Bose–Hubbard model on the kagome bilayer at filling 1

Each site of the infinite kagome bilayer (one layer directly above the other) holds any number of bosons, n = b†b. A site has 4 in-plane bonds and 1 interlayer bond.
H = −Σ_in-plane K_ij − ½ Σ_interlayer K_ij + Σ u_i, with K_ij = b_i†b_j + h.c. and u = (5/2)n(n − 1).
Bound e, the lowest energy per site at mean density ⟨n⟩ = 1.

Bounds and percentage ranges are rounded outwards (lower ends down, upper ends up). Gaps and other percentages come from the printed numbers.

Anderson's bound writes H as a sum of overlapping cluster Hamiltonians h, each at least its lowest level. Single bonds need no chemical potential here. Each h conserves N = Σ n, so small N can be diagonalized (levels at or near the minimum are rounded down, to certified floors). For the tail of large N, h is bounded by a sum of one-site floors, since ±K_ij ≤ n_i + n_j.
An in-plane bond has h = −K₁₂ + (2/9)(u₁ + u₂). On |1, 1⟩, |2, 0⟩ (symmetrized) it is [0, −2; −2, 10/9]. For N = 0…4 the lowest levels are 0, −1, −1.5202, −1.508, −0.961. For whole n the floor is (5/9)n² − (14/9)n ≥ n − 26/9 on each end, so h ≥ N − 52/9, which is at least −0.7778 from N = 5 on.
An interlayer bond has 1/2 times the h of an in-plane bond.
So e ≥ 2 × (−1.5202) + 1/2 × (−0.7601) ≥ −3.421.

For the star of bonds around a site, let h be 0.57u + 0.24n at the centre, plus the mean of 0.39u + 0.63n − 2K over its 4 in-plane neighbours, plus 0.04u + 0.11n − 0.25K for its interlayer neighbour. For N = 0…9 the lowest levels are 0, −0.834, −1.31, −1.622, −1.816, −1.911, −1.9208, −1.848, −1.695, −1.463, and none is below −1.153 from there to N = 13. For whole n the floor is 1.425n² − 3.435n ≥ 0.6n − 2.61 on the centre, 0.24375n² − 0.58625n ≥ 0.6n − 1.3975 on each of 4 tips and 0.1n² − 0.24n ≥ 0.6n − 1.76 on one tip, so h ≥ 0.6N − 9.96, which is at least −1.56 from N = 14 on. The stars add up to H with u replaced by u + 0.98n, so e ≥ −0.98 − 1.9208 ≥ −2.901.

Trial states bound e from above. The best Gutzwiller product of one-site states that was found has probabilities P(0), P(1), … ≈ 0.254, 0.520, 0.200, 0.025, 0.001, <0.001, … with |⟨b⟩| = 0.95. From its unrounded amplitudes, on-site energy 1.417 and hopping −4.093 give e ≤ −2.676. Products of clusters of 2 sites, holding 1/4 of the in-plane bonds, give −2.687. Those of 3 sites, holding 1/2 of the in-plane bonds, give −2.704.

In the table, a cluster's bonds first have equal weights within a class, each with its share of its ends. Then each u, n and bond gets its own weight. The chemical potential is optimized for every entry. Sectors up to the listed N (lower for a row's smaller clusters) are certified one by one, on symmetric states, which hold the lowest level by Perron–Frobenius. A star's rim is the bonds among its tips. Gaps from the reweighted bounds to −2.704 are relative to T = 4.09, the size of the hopping energy in the cluster product.
clusters | sites | N ≤ | states in the largest sector | e ≥ (equal) | e ≥ (reweighted) | gap | seconds
bonds | 2, 2 | 24 | 13 | −3.421 | −3.421 | 18% | 0.2
triangles + interlayer bonds | 3, 2 | 8 | 10 | −3.176 | −3.170 | 11% | 0.08
4-rings | 4 | 10 | 76 | −3.165 | −3.165 | 11% | 0.06
stars | 6 | 15 | 1333 | −2.906 | −2.901 | 4.8% | 0.6
stars with their rims | 6 | 15 | 2578 | −2.927 | −2.901 | 4.8% | 0.9

Once averaged over the lattice's symmetries, a state has the same ⟨n⟩, ⟨u⟩ and ⟨K⟩ throughout each class, and reweighting exploits that. The optimum of the equally weighted stars with their rims has these uncertified averages:
part | averages | its best share of the class's u or K
α: 1 site of degree 5 | ⟨n⟩ = 0.99, ⟨u⟩ = 1.29 | 0.56
β: 4 sites of degree 2 | ⟨n⟩ = 1.01, ⟨u⟩ = 1.23 | 0.40
γ: 1 site of degree 1 | ⟨n⟩ = 0.99, ⟨u⟩ = 1.06 | 0.04
4 in-plane bonds α–β | ⟨K⟩ = 1.84 | 0.97
1 interlayer bond α–γ | ⟨K⟩ = 1.80 | 1.00
2 in-plane bonds β–β | ⟨K⟩ = 1.90 | 0.03
After reweighting, ⟨u⟩ = 1.27 on sites, ⟨K⟩ = 1.86 on in-plane bonds and ⟨K⟩ = 1.83 on interlayer bonds. Leaving the weights of n, of u or of the bonds unoptimized gives −2.901, −2.921 or −2.922. With all weights free, also making equivalent sites agree on every P(n) up to n = 4 adds nothing visible. At the reweighted optimum (−2.901) the 6-site cluster has N = 6, and P(n) ≈ 0.235, 0.549, 0.198, 0.018, <0.001, … on a site of degree 5, against 0.250, 0.525, 0.200, 0.024, 0.001, <0.001, … in the cluster product. Thus −2.901 ≤ e ≤ −2.704, and the Gutzwiller bound is too high by 0.68% to 5.6% of T.

With the hopping scaled by s, using reweighted stars with their rims:
s | e ≥ | Gutzwiller e ≤ | its largest |⟨b⟩|
1/4 | −0.192 | −0.053 | 0.59
1/2 | −0.923 | −0.749 | 0.87
3/4 | −1.877 | −1.675 | 0.93
5/4 | −3.957 | −3.714 | 0.97
3/2 | −5.031 | −4.774 | 0.97
2 | −7.211 | −6.932 | 0.98
As e is concave in s, the true hopping energy at s = 1 is at least (−7.211 + 2.704)/1 = −4.507 and at most (−2.704 + 0.923)/0.5 = −3.562.